Slicing a valley into transverse oscillators

A particle in two dimensions has H = −∇² + V with V = 2x² + 64(y − x²/4)² (ħ²/2m = 1). E₀ is its lowest energy. Bound E₀ from below by solving for y at fixed x, and from above by a trial state.

Bounds are rounded outwards (lower ones down, upper ones up). Gaps and percentages come from the rounded numbers as printed.

At fixed x the y oscillator has energy at least 8. So E₀ is at least the lowest level of a particle on the line, for which now V = 2x² + 8. Its ground state is even, so work on x > 0. For real W(x), integrating ‖ψ′ + Wψ‖² by parts gives H = A†A + U, with A = d/dx + W and U = V + W′ − W² (W(0) = 0 leaves no boundary term). As A†A ≥ 0, E₀ ≥ inf U, and a number lies under U if the difference can be written with no negative term.

With W = ax, U = (2 − a²)x² + a + 8, and inf U is largest near a = 1.41. For W = 7x/5,
  W′ = 7/5 and W² = 49x²/25
  U = x²/25 + 47/5
  U − 47/5 = x²/25 ≥ 0
so E₀ ≥ 47/5 = 9.4.

Upper bound, in the plane. Under ψ², let x and y − κx²/4 be independent Gaussians with variances α and β, and means 0. The Gaussian has ⟨H⟩ = 1/(4α) + 1/(4β) + ακ²/(16β) + 2α + 64β + 12α²(1 − κ)², and α = 9/32, β = 1/16 and κ = 3/4 give E₀ ≤ 8/9 + 4 + 81/512 + 9/16 + 4 + 243/4096 < 9.669.

So 9.400 ≤ E₀ ≤ 9.669, a gap of 2.8% of the zero-point energy. Numerically (uncertified) E₀ ≈ 9.6400. On the same scale the lower bound misses it by 2.5%, and the upper by 0.30%. The problem on the line has its level near 9.4142, so slicing causes 94% of the best lower bound's miss.